H₅⁴⁺ as an even chain of five: a lower bound from the local energy of a combination of Slater functions

An electron moves around these fixed nuclei, with positions (x, y, z) in bohr:
  1: charge 1 at (0, 0, −8)
  2: charge 1 at (0, 0, −4)
  3: charge 1 at (0, 0, 0)
  4: charge 1 at (0, 0, 4)
  5: charge 1 at (0, 0, 8)
E is the ground-state energy. In atomic units, without the constant repulsion between the nuclei, H = −∇²/2 + V, where V is the sum over the nuclei of −(charge)/(distance from the nucleus). Write Δ for ∇².
A variational calculation with many Gaussians gives E ≈ −1.2804 (computed). The task is to prove a lower bound without a basis set.

Terms that are alike share a coefficient, and are written as sums:
  Σ is over all the nuclei
  Σ_A is over nuclei 1 and 5
  Σ_B is over nuclei 2 and 4
  Σ_C is over nucleus 3
  Σ_K is over the pairs (1, 2) and (5, 4), 4.0 apart
  Σ_L is over the pairs (2, 3) and (4, 3), 4.0 apart
Inside a sum, a is the electron's distance from the first nucleus and b from the second. So |∇a| = 1 and Δa = 2/a, and c = ∇a·∇b is the cosine of the angle between the directions to the two nuclei. Also r² = x² + y² + z².

For a positive function P, which may have cusps but no kink across a surface, the local energy of φ = P is
  W = Hφ/φ = V − ΔP/(2P).
For any state ψ, integration by parts gives ⟨ψ|H − W|ψ⟩ = ∫|∇ψ − ψ∇φ/φ|²/2 ≥ 0, so E ≥ inf W (Barta's inequality). If P is a linear combination of fixed functions, W ≥ a given bound is one linear constraint on the coefficients for each point, so the best bound comes from linear programs, and needs no integrals. Only a few constraints are active. Adding a multiple of f to P changes W at the rate ((V − W)f − Δf/2)/P. The sum of these rates, weighted by the active constraints' Lagrange multipliers, is the rate at which the best bound starts to change, so it gives the coefficient's sign. The exception is an f that outgrows P far away, as a negative coefficient would then make P negative. Limits are for ε → 0⁺. Where W diverges, the constraint is that its leading coefficient is not negative, and the rates are those of that coefficient. The rates use the printed coefficients. Multipliers and optimized values are only computed. The multipliers add up to 1, apart from those where W diverges, and negligible ones are left out. “Proved” means that P > 0 and W ≥ the bound were verified for all configurations by interval arithmetic on boxes, with 1/r as a coordinate far away, and with each pole bounded through its coefficient. Proved bounds are rounded down, and the gaps and their percentages come from the bounds and E as printed.

Far away, W tends to −k²/2 if P falls off as exp(−kr), so the bound can only approach E if k ≤ √(−2E) ≈ 1.60. Start with equal orbitals on all the nuclei, P = Σ(exp(−1.5a)). At a nucleus, W has a pole with coefficient 1.5/P minus the charge. For one nucleus of each kind:
  nucleus 1: P ≈ 1.002, coefficient 0.497
  nucleus 2: P ≈ 1.005, coefficient 0.493
  nucleus 3: P ≈ 1.005, coefficient 0.493
No pole is negative, and E ≥ −1.81 is proved, which leaves a gap of 0.53 to the computed E. W is lowest at (0, 0, 2), 2.0 from nuclei 3 and 4, which is constraint (1).

Each new term comes from a scan of simple ones, with exponents and constants sized from the variational calculation. Every candidate in turn is added, with all the coefficients roughly optimized, and is set aside if that fails or makes them very large. One of the rest is picked by how close its bound comes to the computed E, with a penalty for a long formula. The other candidates shown are sampled afterwards, favouring those that gain, but leaving out any that beat it or nearly tie. Pairs of the candidates shown are tried too, though some may be skipped. A pair is kept only if it looks clearly better than those tried that include the term picked and have no tiny coefficient. The search also tries dropping a term that it added earlier. These tries are reported only when they are adopted.

Round 1. About 100 candidates are tried for a term βf, including these:
  f = exp(−1.5√(5 + r²)), Δf = (2.25r²/(5 + r²) + 1.5r²/((5 + r²)√(5 + r²)) − 4.5/√(5 + r²)) exp(−1.5√(5 + r²)).
  f = Σ_B(a² exp(−1.5a)), Δf = Σ_B((6 − 9a + 2.25a²) exp(−1.5a)). It outgrows P far away, so β ≥ 0.
  f = Σ_K(exp(−1.2a − 0.3b)), Δf = Σ_K((−2.4/a − 0.6/b + 0.09(17 + 8c)) exp(−1.2a − 0.3b)).
  f = Σ_L((a + b)² exp(−0.75a − 0.75b)), Δf = Σ_L((4(a + b)/a − 1.5(a + b)²/a + 4(a + b)/b − 1.5(a + b)²/b + 4(1 + c) − 6(1 + c)(a + b) + 1.125(1 + c)(a + b)²) exp(−0.75a − 0.75b)). It outgrows P far away, so β ≥ 0.
With all the coefficients optimized again:
  f | rate at (1) | best β | bound
  exp(−1.5√(5 + r²)) | 0.057 | 2.7 | −1.72
  Σ_B(a² exp(−1.5a)) | 1.5 | 0.53 | −1.58
  Σ_K(exp(−1.2a − 0.3b)) | −0.0016 | no gain (meaning under about 1% of what is left to gain)
  Σ_L((a + b)² exp(−0.75a − 0.75b)) | 5.4 | 0.40 | −1.62
Keep Σ_B(a² exp(−1.5a)), so that P = Σ(exp(−1.5a)) + β Σ_B(a² exp(−1.5a)).
With β = 0.5, E ≥ −1.59 is proved, which leaves a gap of 0.31.

Round 2. About 90 candidates are tried for a term γf, including these:
  f = Σ_L(ab exp(−a − b)), Δf = Σ_L((2a/b + 2b/a − 4a − 4b + 2c + 2ab − 2ac − 2bc + 2abc) exp(−a − b)).
  f = Σ_L((b − a) exp(−1.5b)), Δf = Σ_L((−2/a + 2/b − 6 + 3a/b − 2.25a + 2.25b + 3c) exp(−1.5b)).
  f = Σ_C(a² exp(−1.5a)), Δf = Σ_C((6 − 9a + 2.25a²) exp(−1.5a)).
  f = Σ_C(exp(−2a)), Δf = Σ_C((4 − 4/a) exp(−2a)).
  f = Σ_K(exp(−1.5b)/(5 + a)), Δf = Σ_K((−3/(b(5 + a)) + 2.25/(5 + a) − 2/(a(5 + a)²) + 3c/(5 + a)² + 2/(5 + a)³) exp(−1.5b)).
  f = z² exp(−1.5√(2 + r²))/(2 + r²), Δf = (2/(2 + r²) − 10.5z²/((2 + r²)√(2 + r²)) − 14z²/(2 + r²)² + 2.25r²z²/(2 + r²)² + 7.5r²z²/((2 + r²)²√(2 + r²)) + 8r²z²/(2 + r²)³) exp(−1.5√(2 + r²)).
With all the coefficients optimized again:
  f | best γ | bound
  Σ_L(ab exp(−a − b)) | 0.68 | −1.48
  Σ_L((b − a) exp(−1.5b)) | 0.078 | −1.47
  Σ_C(a² exp(−1.5a)) | 0.23 | −1.49
  Σ_C(exp(−2a)) | −0.46 | −1.51
  Σ_K(exp(−1.5b)/(5 + a)) | no gain
  z² exp(−1.5√(2 + r²))/(2 + r²) | 0.11 | −1.56
Keep Σ_L((b − a) exp(−1.5b)), so that P = Σ(exp(−1.5a)) + β Σ_B(a² exp(−1.5a)) + γ Σ_L((b − a) exp(−1.5b)).
With γ = 0.077 and β = 0.37, E ≥ −1.467 is proved, which leaves a gap of 0.19.
At the optimum, the active constraints are:
  (1) (1.8, 0, 0), 1.8 from nucleus 3: multiplier 0.79
  (2) (0, 0, 6.5), 1.5 from nucleus 5: multiplier 0.21
  (3) (ε, 0, 0), on nucleus 3: the coefficient of 1/ε in W, multiplier 0.089

Round 3. So far k = 1.5. Try other values in P = Σ(exp(−ka)) + β Σ_B(a² exp(−ka)) + γ Σ_L((b − a) exp(−kb)), optimizing the coefficients for each:
  k = 1.1: −1.428
  k = 1.2: −1.427
  k = 1.3: −1.432
  k = 1.5: −1.465
  k = 1.6: −1.538
Keep k = 1.2, so that P = Σ(exp(−1.2a)) + β Σ_B(a² exp(−1.2a)) + γ Σ_L((b − a) exp(−1.2b)).
With γ = 0.04 and β = 0.14, E ≥ −1.431 is proved, which leaves a gap of 0.15.

Round 4. About 90 candidates are tried for a term δf, including these:
  f = Σ_L(exp(−a − b)), Δf = Σ_L((−2/a − 2/b + 2 + 2c) exp(−a − b)).
  f = Σ_C(exp(−1.2a)/(1 + a)), Δf = Σ_C((−2.4/(a(1 + a)) + 1.44/(1 + a) − 2/(a(1 + a)²) + 2.4/(1 + a)² + 2/(1 + a)³) exp(−1.2a)).
  f = Σ_K((b − a) exp(−1.2b)), Δf = Σ_K((−2/a + 2/b − 4.8 + 2.4a/b − 1.44a + 1.44b + 2.4c) exp(−1.2b)).
  f = Σ_C(exp(−1.2a)/(5 + a)), Δf = Σ_C((−2.4/(a(5 + a)) + 1.44/(5 + a) − 2/(a(5 + a)²) + 2.4/(5 + a)² + 2/(5 + a)³) exp(−1.2a)).
With all the coefficients optimized again:
  f | best δ | bound
  Σ_L(exp(−a − b)) | 0.81 | −1.374
  Σ_C(exp(−1.2a)/(1 + a)) | 0.14 | −1.415
  Σ_K((b − a) exp(−1.2b)) | no gain
  Σ_C(exp(−1.2a)/(5 + a)) | 13 | −1.397
Keep Σ_L(exp(−a − b)), so that P = Σ(exp(−1.2a)) + β Σ_B(a² exp(−1.2a)) + γ Σ_L((b − a) exp(−1.2b)) + δ Σ_L(exp(−a − b)).
With δ = 0.8, γ = 0.042 and β = 0.12, E ≥ −1.375 is proved, which leaves a gap of 0.095.
At the optimum, the active constraints are:
  (1) (0, 0, 4.97), 0.97 from nucleus 4: multiplier 0.52
  (2) (0, 0, 6), 2.0 from nuclei 4 and 5: multiplier 0.4
  (3) (0, 0, 1.5), 1.5 from nucleus 3: multiplier 0.08
  (4) (ε, 0, 0), on nucleus 3: the coefficient of 1/ε in W, multiplier 0.021

Round 5. About 90 candidates are tried for a term ηf, including these:
  f = Σ_L(exp(−0.6a − 0.6b)), Δf = Σ_L((−1.2/a − 1.2/b + 0.72(1 + c)) exp(−0.6a − 0.6b)).
  f = Σ_K(exp(−1.2a − 0.6b)), Δf = Σ_K((−2.4/a − 1.2/b + 1.8 + 1.44c) exp(−1.2a − 0.6b)).
  f = Σ_C(exp(−1.2a)), Δf = Σ_C((1.44 − 2.4/a) exp(−1.2a)).
  f = Σ_L(b² exp(−1.2a)), Δf = Σ_L((6 − 2.4b²/a + 1.44b² − 4.8bc) exp(−1.2a)).
  f = Σ_K((b − a) exp(−1.2b)).
  f = Σ_B(a³ exp(−1.2a)), Δf = Σ_B((12a − 9.6a² + 1.44a³) exp(−1.2a)). It outgrows P far away, so η ≥ 0.
  f = exp(−2√(2 + r²)), Δf = (4r²/(2 + r²) + 2r²/((2 + r²)√(2 + r²)) − 6/√(2 + r²)) exp(−2√(2 + r²)).
With all the coefficients optimized again:
  f | best η | bound
  Σ_L(exp(−0.6a − 0.6b)) | −0.22 | −1.372
  Σ_K(exp(−1.2a − 0.6b)) | 0.75 | −1.355
  Σ_C(exp(−1.2a)) | no gain
  Σ_L(b² exp(−1.2a)) | 0.0021 | −1.365
  Σ_K((b − a) exp(−1.2b)) | 0.083 | −1.348
  Σ_B(a³ exp(−1.2a)) | no gain
  exp(−2√(2 + r²)) | no gain
Some of their pairs, including the one that looked best, as ηf + ζg:
  f | g | best η, ζ | bound
  Σ_L(exp(−0.6a − 0.6b)) | Σ_K(exp(−1.2a − 0.6b)) | 0.97, 3.6 | −1.328
  Σ_K(exp(−1.2a − 0.6b)) | Σ_K((b − a) exp(−1.2b)) | 0.14, 0.059 | −1.345
  Σ_L(exp(−0.6a − 0.6b)) | Σ_L(b² exp(−1.2a)) | 0.35, 0.0027 | −1.364
  Σ_K(exp(−1.2a − 0.6b)) | exp(−2√(2 + r²)) | 0.83, −0.061 | −1.354
Keep Σ_L(exp(−0.6a − 0.6b)) and Σ_K(exp(−1.2a − 0.6b)), so that P = Σ(exp(−1.2a)) + β Σ_B(a² exp(−1.2a)) + γ Σ_L((b − a) exp(−1.2b)) + δ Σ_L(exp(−a − b)) + η Σ_L(exp(−0.6a − 0.6b)) + ζ Σ_K(exp(−1.2a − 0.6b)).
With ζ = 4, η = 1, δ = −0.4, γ = 0.026 and β = 0.012, E ≥ −1.33 is proved, which leaves a gap of 0.050.
At the optimum, the active constraints are:
  (1) (0.95, 0, 0), 0.95 from nucleus 3: multiplier 0.63
  (2) (1.5, 0, 5.1), 1.9 from nucleus 4: multiplier 0.19
  (3) (0, 0, 1.45), 1.5 from nucleus 3: multiplier 0.11
  (4) (0, 0, 2.2), 1.8 from nucleus 4: multiplier 0.07

Round 6. The term Σ_L(exp(−a − b)) now adds little, as the others alone can reach −1.329.
Drop it, so that P = Σ(exp(−1.2a)) + β Σ_B(a² exp(−1.2a)) + γ Σ_L((b − a) exp(−1.2b)) + η Σ_L(exp(−0.6a − 0.6b)) + ζ Σ_K(exp(−1.2a − 0.6b)).
With ζ = 4, η = 0.8, γ = 0.033 and β = 0.012, E ≥ −1.33 is proved, which leaves a gap of 0.050.
At the optimum, the active constraints are:
  (1) (1, 0, 0), 1.0 from nucleus 3: multiplier 0.69
  (2) (1.5, 0, 5.1), 1.9 from nucleus 4: multiplier 0.17
  (3) (0, 0, 2.2), 1.8 from nucleus 4: multiplier 0.14

Round 7. About 90 candidates are tried for a term δf, including these:
  f = Σ_K(exp(−0.6a − 1.2b)), Δf = Σ_K((−1.2/a − 2.4/b + 1.8 + 1.44c) exp(−0.6a − 1.2b)).
  f = Σ_B(a exp(−4a)), Δf = Σ_B((2/a − 16 + 16a) exp(−4a)).
  f = Σ_L((b² − a²) exp(−2b)), Δf = Σ_L((4a²/b − 12b − 4a² + 8ac + 4b²) exp(−2b)).
  f = Σ_B(exp(−1.2a)/(5 + a)), Δf = Σ_B((−2.4/(a(5 + a)) + 1.44/(5 + a) − 2/(a(5 + a)²) + 2.4/(5 + a)² + 2/(5 + a)³) exp(−1.2a)).
  f = Σ_B(exp(−1.2a)/(1 + a)), Δf = Σ_B((−2.4/(a(1 + a)) + 1.44/(1 + a) − 2/(a(1 + a)²) + 2.4/(1 + a)² + 2/(1 + a)³) exp(−1.2a)).
  f = Σ_K((b − a) exp(−1.2b)).
With all the coefficients optimized again:
  f | rates at (1), (2), (3) | weighted sum | best δ | bound
  Σ_K(exp(−0.6a − 1.2b)) | −0.000563, 0.0136, −0.0130 | 0.00010 | no gain
  Σ_B(a exp(−4a)) | −0.000011, −0.025, −0.020 | −0.0071 | −0.46 | −1.327
  Σ_L((b² − a²) exp(−2b)) | 5.3, 0.0069, 1.8 | 3.9 | 0.0036 | −1.324
  Σ_B(exp(−1.2a)/(5 + a)) | −0.0045, −0.0073, −0.018 | −0.0069 | −1.9 | −1.314
  Σ_B(exp(−1.2a)/(1 + a)) | −0.0089, −0.070, −0.082 | −0.030 | −0.12 | −1.326
  Σ_K((b − a) exp(−1.2b)) | 0.14, 0.69, 0.13 | 0.23 | 0.054 | −1.320
Keep Σ_B(exp(−1.2a)/(5 + a)), so that P = Σ(exp(−1.2a)) + β Σ_B(a² exp(−1.2a)) + γ Σ_L((b − a) exp(−1.2b)) + η Σ_L(exp(−0.6a − 0.6b)) + ζ Σ_K(exp(−1.2a − 0.6b)) + δ Σ_B(exp(−1.2a)/(5 + a)).
With δ = −1.9, ζ = 2.6, η = 0.62, γ = 0.038 and β = 0.012, E ≥ −1.315 is proved, which leaves a gap of 0.035.
At the optimum, the active constraints are:
  (1) (1, 0, 0), 1.0 from nucleus 3: multiplier 0.66
  (2) (0.5, 0, 1.9), 2.0 from nucleus 3: multiplier 0.2
  (3) (1.4, 0, 5.3), 1.9 from nucleus 4: multiplier 0.14
  (4) (ε, 0, 4), on nucleus 4: the coefficient of 1/ε in W, multiplier 0.083
  (5) (ε, 0, 0), on nucleus 3: the coefficient of 1/ε in W, multiplier 0.046

Round 8. About 90 candidates are tried for a term κf, including these:
  f = Σ_K((a² − b²) exp(−2a)), Δf = Σ_K((−12a + 4b²/a + 4a² − 4b² + 8bc) exp(−2a)).
  f = exp(−2√(2 + r²)).
  f = Σ_A(exp(−1.2a)), Δf = Σ_A((1.44 − 2.4/a) exp(−1.2a)).
  f = Σ_B(a exp(−1.2a)), Δf = Σ_B((2/a − 4.8 + 1.44a) exp(−1.2a)).
  f = Σ_A(a exp(−1.2a)), Δf = Σ_A((2/a − 4.8 + 1.44a) exp(−1.2a)).
With all the coefficients optimized again:
  f | rates at (1), (2), (3), (4), (5) | weighted sum | best κ | bound
  Σ_K((a² − b²) exp(−2a)) | −0.000058, −0.0010, 0.12, −0.0075, −0.000013 | 0.016 | no gain
  exp(−2√(2 + r²)) | 0.047, −0.018, −0.00013, −0.00029, −0.072 | 0.024 | 0.12 | −1.312
  Σ_A(exp(−1.2a)) | −0.00041, −0.0020, −0.045, −0.012, −0.00016 | −0.0080 | −0.87 | −1.309
  Σ_B(a exp(−1.2a)) | −0.12, 0.060, 0.52, −1.4, −0.080 | −0.11 | −0.014 | −1.313
  Σ_A(a exp(−1.2a)) | −0.0029, −0.0091, 0.034, −0.046, −0.0013 | −0.0029 | no gain
Keep Σ_A(exp(−1.2a)), so that P = Σ(exp(−1.2a)) + β Σ_B(a² exp(−1.2a)) + γ Σ_L((b − a) exp(−1.2b)) + η Σ_L(exp(−0.6a − 0.6b)) + ζ Σ_K(exp(−1.2a − 0.6b)) + δ Σ_B(exp(−1.2a)/(5 + a)) + κ Σ_A(exp(−1.2a)).
With κ = −0.9, δ = −2.07, ζ = 0.7, η = 0.62, γ = 0.039 and β = 0.002, E ≥ −1.31 is proved, which leaves a gap of 0.030.
At the optimum, the active constraints are:
  (1) (1.1, 0, 0), 1.1 from nucleus 3: multiplier 0.71
  (2) (0.88, 0, 1.76), 2.0 from nucleus 3: multiplier 0.24
  (3) (1.9, 0, 6.4), 2.5 from nucleus 5: multiplier 0.05
  (4) (ε, 0, 0), on nucleus 3: the coefficient of 1/ε in W, multiplier 0.095
  (5) (ε, 0, 4), on nucleus 4: the coefficient of 1/ε in W, multiplier 0.073

Round 9. The term Σ_B(a² exp(−1.2a)) now adds little, as the others alone can reach −1.3094.
Drop it, so that P = Σ(exp(−1.2a)) + γ Σ_L((b − a) exp(−1.2b)) + η Σ_L(exp(−0.6a − 0.6b)) + ζ Σ_K(exp(−1.2a − 0.6b)) + δ Σ_B(exp(−1.2a)/(5 + a)) + κ Σ_A(exp(−1.2a)).
With κ = −0.8, δ = −2.04, ζ = 1, η = 0.63 and γ = 0.039, E ≥ −1.31 is proved, which leaves a gap of 0.030.
At the optimum, the active constraints are:
  (1) (1.1, 0, 0), 1.1 from nucleus 3: multiplier 0.71
  (2) (0.9, 0, 1.8), 2.0 from nucleus 3: multiplier 0.24
  (3) (1.9, 0, 6.4), 2.5 from nucleus 5: multiplier 0.05
  (4) (ε, 0, 0), on nucleus 3: the coefficient of 1/ε in W, multiplier 0.095
  (5) (ε, 0, 4), on nucleus 4: the coefficient of 1/ε in W, multiplier 0.073

Round 10. About 90 candidates are tried for a term βf, including these:
  f = z² exp(−2√(2 + r²)), Δf = (2 + 4r²z²/(2 + r²) + 2r²z²/((2 + r²)√(2 + r²)) − 14z²/√(2 + r²)) exp(−2√(2 + r²)).
  f = Σ_B(exp(−2a)), Δf = Σ_B((4 − 4/a) exp(−2a)).
  f = Σ_B(a exp(−2a)), Δf = Σ_B((2/a − 8 + 4a) exp(−2a)).
With all the coefficients optimized again:
  f | rates at (1), (2), (3), (4), (5) | weighted sum | best β | bound
  z² exp(−2√(2 + r²)) | −0.10, 0.12, −0.00097, 0, −0.0050 | −0.043 | −0.024 | −1.3088
  Σ_B(exp(−2a)) | −0.0034, −0.061, −0.060, −0.00082, 1.5 | 0.089 | 0.14 | −1.2973
  Σ_B(a exp(−2a)) | −0.011, −0.065, −0.091, −0.0033, −1.5 | −0.14 | −0.079 | −1.3019
Keep Σ_B(exp(−2a)), so that P = Σ(exp(−1.2a)) + γ Σ_L((b − a) exp(−1.2b)) + η Σ_L(exp(−0.6a − 0.6b)) + ζ Σ_K(exp(−1.2a − 0.6b)) + δ Σ_B(exp(−1.2a)/(5 + a)) + κ Σ_A(exp(−1.2a)) + β Σ_B(exp(−2a)).
With β = 0.15, κ = −0.92, δ = −3.76, ζ = 0.5, η = 0.53 and γ = 0.042, E ≥ −1.2976 is proved, which leaves a gap of 0.017.

In all, P = Σ(exp(−1.2a)) + 0.042 Σ_L((b − a) exp(−1.2b)) + 0.53 Σ_L(exp(−0.6a − 0.6b)) + 0.5 Σ_K(exp(−1.2a − 0.6b)) − 3.76 Σ_B(exp(−1.2a)/(5 + a)) − 0.92 Σ_A(exp(−1.2a)) + 0.15 Σ_B(exp(−2a))
gives E ≥ −1.2976. The gap is 1.3% of the binding energy, −E.